Weighted clusters for the spin-1/2 Heisenberg model on the ruby lattice with the diameters of its hexagons, J = (−1, 0.5, 0.2)

Spins 1/2 sit on the infinite ruby lattice with the diameters of its hexagons. Its 2D cell has six sites (A1 to A6), and A3(0,1) is A3 shifted by (0,1) cells. Each cell's 15 bonds form three symmetry classes:
class 1, J₁ = −1: A1–A4, A1–A5, A2–A3, A2–A6, A3–A6, A4–A5 (making triangles)
class 2, J₂ = 0.5: A1–A2, A1–A3(0,1), A2–A4(−1,0), A3–A5(−1,0), A4–A6(0,1), A5–A6 (making hexagons)
class 3, J₃ = 0.2: A1–A6(−1,1), A2–A5(−1,1), A3–A4(−1,−1) (diameters, making dimers)
H = Σ J Sᵢ·Sⱼ counts each bond once, with ħ = 1. Bound the ground-state energy per site, e.

Bounds are rounded outwards (lower ones down, upper ones up). Unless stated otherwise, gaps and percentages come from the printed numbers.

Let c₁, c₂, c₃ be the means of ⟨S·S⟩ over each class. Then e = −c₁ + 0.5 c₂ + 0.1 c₃. Adding angular momenta shows −c₁ ≥ −1/4 on a bond, 2c₂ ≥ −1 on a two-arm star (A1, A2, A3(0,1)) and 2c₂ + c₃ ≥ −5/4 on a three-arm star (A1, A2, A3(0,1), A6(−1,1)). Multiplying by 1, 0.15 and 0.1 and summing gives e ≥ −0.5250.

Any state bounds e from above. These repeat a unit along the given cell vectors, perhaps with commuting or disjoint gates on top, so that interval arithmetic can evaluate them on the infinite lattice.
optimized unit | repeated by | e ≤
six unentangled spins | (1,0) (0,1) | −0.4 + 10⁻⁶
six spins with 15 commuting gates exp(−iθSᶻSᶻ), one a bond, in local axes | (1,0) (0,1) | −0.4242
one 12-site cluster | (1,0) (1,−2) | −0.4257
two 12-site clusters joined by eight 3-site gates | (2,−2) (1,1) | −0.4260

For Anderson's cluster bound, spread one cell's total couplings, −6 for c₁, 3 for c₂ and 0.6 for c₃, over the matching terms in a cluster, to make an operator W. Averaged over its symmetry copies, ⟨W⟩ = 6e in the ground state, so e ≥ λ/6 for its lowest eigenvalue λ. The weights can be tuned, and other terms added with weights that cancel over equivalent places, since neither changes that average. These are five of 38 clusters tried with tuned weights, each the best trade-off of bound and simplicity in its size range, except III, picked as a weaker contrast:
I, A1 with its five neighbours and two further sites: A1, A6(−1,1), A4, A5, A2, A3(0,1), A4(−1,0), A5(−1,1)
II, a class-1 bond with six of its seven neighbours and two further sites: A1, A4, A3(0,1), A6(0,1), A2, A2(1,0), A3(1,1), A6(−1,1), A5(0,1), A5(−1,1)
III, a class-3 bond with four of its eight neighbours and four further sites: A1, A6(−1,1), A4, A5, A2(−1,1), A3(−1,1), A2(1,0), A3(1,0), A4(−2,1), A5(−2,1)
IV, a class-1 triangle with eight of its nine neighbours and two further sites: A1, A4, A5, A3(1,0), A3(0,1), A2(1,0), A6(0,1), A2, A6, A2(1,−1), A6(−1,1), A1(1,−1), A5(−1,1)
V, a class-1 triangle with its nine neighbours and two further sites: A1, A4, A5, A3(1,0), A3(0,1), A2(1,0), A6(0,1), A3(1,1), A2, A6, A2(1,−1), A6(−1,1), A1(1,−1), A5(−1,1)

The table has certified lower bounds on e, with the number of free weights in brackets. The gap is from a row's best bound to the best trial state's energy, relative to that energy's magnitude, 0.4260.
cluster | sites | bonds by class | equal weights | tuned weights | added pair terms | added four-site terms | gap | seconds
I | 8 | 3+6+3 | −0.4816 | −0.4686 (4) | −0.4686 (7) | −0.4686 (24) | 10% | 0.3
II | 10 | 2+8+4 | −0.4763 | −0.4648 (5) | −0.4643 (11) | −0.4641 (66) | 8.9% | 0.9
III | 10 | 8+4+1 | −0.5618 | −0.5608 (2) | none free | none free | 32% | 0.1
IV | 13 | 6+10+4 | −0.4666 | −0.4547 (8) | −0.4524 (27) | not run | 6.2% | 5
V | 14 | 6+10+5 | −0.4658 | −0.4525 (9) | −0.4509 (34) | not run | 5.8% | 10
On V, tuned weights close 33% of the gap from −0.4658 and added pair terms 4.0%. The 8 sites of I beat the 10 of III by 0.0922.

Number the sites of V from 1 to 14. Each row's terms share its weight evenly.
for | terms | equal weight | mean in a ground state of that W | tuned weight
c₁ | 1–2, 2–3 | −2 | 0.239 | −3.96
c₁ | 1–3 | −1 | 0.239 | −2.28
c₁ | 4–6, 5–7 | −2 | 0.241 | 0.01
c₁ | 9–10 | −1 | 0.244 | 0.23
c₂ | 1–5, 3–4 | 0.6 | −0.355 | 1.02
c₂ | 1–9, 3–10 | 0.6 | −0.380 | 0.93
c₂ | 2–6, 2–7 | 0.6 | −0.377 | 0.89
c₂ | 4–13, 5–14 | 0.6 | −0.342 | 0.12
c₂ | 11–13, 12–14 | 0.6 | −0.563 | 0.04
c₃ | 1–12, 3–11 | 0.24 | −0.235 | 0.42
c₃ | 2–8 | 0.12 | −0.250 | 0.2
c₃ | 9–14, 10–13 | 0.24 | −0.226 | −0.02
Equal weights let c₂ be −0.563 on 11–13 but −0.342 on the equivalent 4–13. Tuning gives these two terms the weights 0.020 and 0.060, and both means become −0.377 in a mixture of the tuned W's lowest states. For total Sᶻ = 0, 1, 2, 3, 4, W's lowest levels are −2.7147, −2.7147, −2.7147, −2.6801, −2.6358, and no other sector goes below the least of them. With these rounded weights, interval Cholesky factorization proves W ≥ −2.7147, so e ≥ −0.4525.

That optimum still tells apart operators that the lattice makes equivalent. Added terms equalize the sets (a), (b) and (c) in turn, each the best of up to four tried, using eight of the 25 further free weights.
set | added terms | mean just before its turn | weight
(a) | S·S on 8–11, 8–12 | 0.244 | 0.17
(a) | S·S on 11–12 | 0.241 | 0.05
(a) | S·S on 13–14 | 0.229 | −0.22
(b) | S·S on 2–13, 2–14 | 0.228 | −0.83
(b) | S·S on 4–7, 5–6 | 0.237 | 0.48
(b) | S·S on 4–9, 5–10 | 0.236 | 0.14
(b) | S·S on 6–10, 7–9 | 0.242 | 0.21
(c) | S·S on 1–13, 3–14 | 0.230 | 0.12
(c) | S·S on 4–8, 5–8 | 0.221 | −0.18
(c) | S·S on 6–11, 7–12 | 0.232 | 0.06
(c) | S·S on 9–11, 10–12 | 0.231 | 0
The twelve earlier weights are now −3.89, −2.07, −0.13, 0.09, 0.89, 0.82, 0.94, 0.2, 0.15, 0.39, 0.2, 0.01. With this rounding, W ≥ −2.7072, so e ≥ −0.4512, a gain of 0.0013. With unrounded weights, the three steps bring 18%, 71% and 11% of the gain. The table's −0.4509 comes from a separate certificate, with all 34 free weights tuned to seven decimals.

The best lower bound is the table's entry for V with added pair terms, whose certificate isn't printed. So −0.4509 ≤ e ≤ −0.4260, which is 0.0260 to 0.0509 below the unentangled state's −0.4. Quantum Monte Carlo on 864 sites at temperature 1/40 gives an uncertified −0.4356 ± 0.0001, 61% of the way from the lower bound to the upper.
uncertified mean | optimum of cluster V | best trial state | difference × coefficient in e
c₁ | 0.2382 | 0.2318 | 0.0064
c₂ | −0.3695 | −0.3349 | 0.0173
c₃ | −0.2788 | −0.2674 | 0.0011
The last column adds up to 0.0248, which differs from cluster V's gap of 0.0249 owing to rounding.

Retuning cluster IV, without added terms, at other values of J₃ gives these bounds, beside its uncertified means:
J₃ | e ≥ | c₁ | c₂ | c₃
−0.4 | −0.4298 | 0.24 | −0.32 | 0.13
−0.2 | −0.4207 | 0.24 | −0.36 | 0.02
0 | −0.4306 | 0.24 | −0.39 | −0.19
0.4 | −0.4878 | 0.24 | −0.36 | −0.36
0.6 | −0.5266 | 0.23 | −0.34 | −0.41
1 | −0.6164 | 0.22 | −0.30 | −0.48
Used as a trial state at another J₃, the original ground state has energy e + (0.5 c₃)(J₃ − 0.2), which can't be below that row's bound. Since e ≤ −0.4260, J₃ = 1 gives c₃ ≥ (−0.6164 + 0.4260)/0.4 ≥ −0.476 and J₃ = −0.2 gives c₃ ≤ (−0.4207 + 0.4260)/(−0.2) ≤ −0.026.